An organic radical with 10 nuclei, in a field

An electron spin 1/2 has H = 100 Sᶻ + Σ A S·I (model values, MHz) with 4 × ¹H (I = 1/2, A = 30), 4 × ¹³C (I = 1/2, A = 24) and 2 × ¹⁴N (I = 1, A = 6). Bound the lowest energy E at M = Sᶻ + Σ Iᶻ = −9/2, −1/2 and 3/2.

Bounds are rounded outwards (lower ones down, upper ones up), and the pieces' minima and the coefficients in Hψ/ψ are rounded down. Gains and percentages come from the printed bounds.

A star of bonds has no sign problem, so by Perron–Frobenius each group's total spin K is maximal in the lowest state, K = (2, 2, 2). Give each a piece A S·K + βSᶻ − μm, with m = Sᶻ + Kᶻ. These sum to H − μM if Σβ = 100 + 2μ, and then E ≥ μM + the sum of their minima. Their lower Breit–Rabi levels are −A/4 − μm − ½√(A²(K+½)² + 2Aβm + β²), or AK/2 ± β/2 − μm in the stretched states m = ±(K+½). With μ = 0, β = (50, 40, 10) gives E ≥ −63.681 − 50.945 − 12.737 = −127.363 at every M.

Barta's bound is E ≥ min Hψ/ψ for any ψ > 0, with the off-diagonal elements made negative. View a group as 2K qubits with n up, and take ψ = Π zⁿ. To the diagonal energy, flip-flops add −Σ|A|z(2K − n)/2 with the electron up, and −Σ|A|n/(2z) with it down.

M = −9/2. The basis state Sᶻ = −1/2, Kᶻ = (0, −2, −2) gives E ≤ −(100 − 24×2 − 6×2)/2 = −20. With μ = −9 the minima are:
  A = 30, β = 41, at m = −3/2: −7.5 − 13.5 − ½√(75² − 3690 + 41²) ≥ −51.067
  A = 24, β = 33, at m = −3/2: −6 − 13.5 − ½√(60² − 2376 + 33²) ≥ −43.547
  A = 6, β = 8, at m = −3/2: −1.5 − 13.5 − ½√(15² − 144 + 8²) ≥ −21.021
So E ≥ −51.067 − 43.547 − 21.021 + 40.5 = −75.135. With z = (0.63, 0.45, 0.084), Hψ/ψ is at least:
  electron up, Σn = 1: −70.408 + 24.45n₁ + 17.4n₂ + 3.252n₃, least at (0, 0, 1): −67.156
  electron down, Σn = 2: 10 − 38.81n₁ − 38.667n₂ − 38.715n₃, least at (2, 0, 0): −67.62
So E ≥ −67.62 by Barta. Diagonalizing 9 states certifies [−59.319, −59.318], with ⟨Kᶻ⟩ ≈ (−1.07, −1.37, −1.96).

M = −1/2. The basis state Sᶻ = −1/2, Kᶻ = (2, 0, −2) gives E ≤ −(100 + 30×2 − 6×2)/2 = −74. With μ = −6 the minima are:
  A = 30, β = 36, at m = 1/2: −7.5 + 3 − ½√(75² + 1080 + 36²) ≥ −49.225
  A = 24, β = 35, at m = 1/2: −6 + 3 − ½√(60² + 840 + 35²) ≥ −40.634
  A = 6, β = 17, at m = −3/2: −1.5 − 9 − ½√(15² − 306 + 17²) ≥ −17.712
So E ≥ −49.225 − 40.634 − 17.712 + 3 = −104.571. With z = (1.6, 1.3, 1), Hψ/ψ is at least:
  electron up, Σn = 5: −180.4 + 39n₁ + 27.6n₂ + 6n₃, least at (0, 1, 4): −128.8
  electron down, Σn = 6: 10 − 24.375n₁ − 21.231n₂ − 6n₃, least at (4, 2, 0): −129.962
So E ≥ −129.962 by Barta. Diagonalizing 37 states certifies [−93.8071, −93.8070], with ⟨Kᶻ⟩ ≈ (1.03, 0.70, −1.87).

M = 3/2. The basis state Sᶻ = −1/2, Kᶻ = (2, 2, −2) gives E ≤ −(100 + 30×2 + 24×2 − 6×2)/2 = −98. With μ = −5.2 the minima are:
  A = 30, β = 32, at m = 1/2: −7.5 + 2.6 − ½√(75² + 960 + 32²) ≥ −48.515
  A = 24, β = 35, at m = 3/2: −6 + 7.8 − ½√(60² + 2520 + 35²) ≥ −41.052
  A = 6, β = 22.6, at m = −3/2: −1.5 − 7.8 − ½√(15² − 406.8 + 22.6²) ≥ −18.369
So E ≥ −48.515 − 41.052 − 18.369 − 7.8 = −115.736. With z = (2.32, 3.15, 1), Hψ/ψ is at least:
  electron up, Σn = 7: −312.4 + 49.8n₁ + 49.8n₂ + 6n₃, least at (3, 0, 4): −139
  electron down, Σn = 8: 10 − 21.466n₁ − 15.81n₂ − 6n₃, least at (4, 4, 0): −139.104
So E ≥ −139.104 by Barta. Diagonalizing 33 states certifies [−106.1469, −106.1468], with ⟨Kᶻ⟩ ≈ (1.92, 1.92, −1.89).

Each bound's distance from the upper end of E's enclosure, relative to that end's gain below the basis state. The last two bounds optimize a log ψ that is quadratic in the n's:
M | gain | pieces | Barta | quadratic, lower | quadratic, upper
−9/2 | 39.318 | 40% | 21% | −59.319 (<0.01%) | −59.318 (<0.01%)
−1/2 | 19.807 | 54% | 183% | −94.18 (1.9%) | −93.8035 (0.018%)
3/2 | 8.1468 | 118% | 405% | −107.63 (18%) | −106.1396 (0.088%)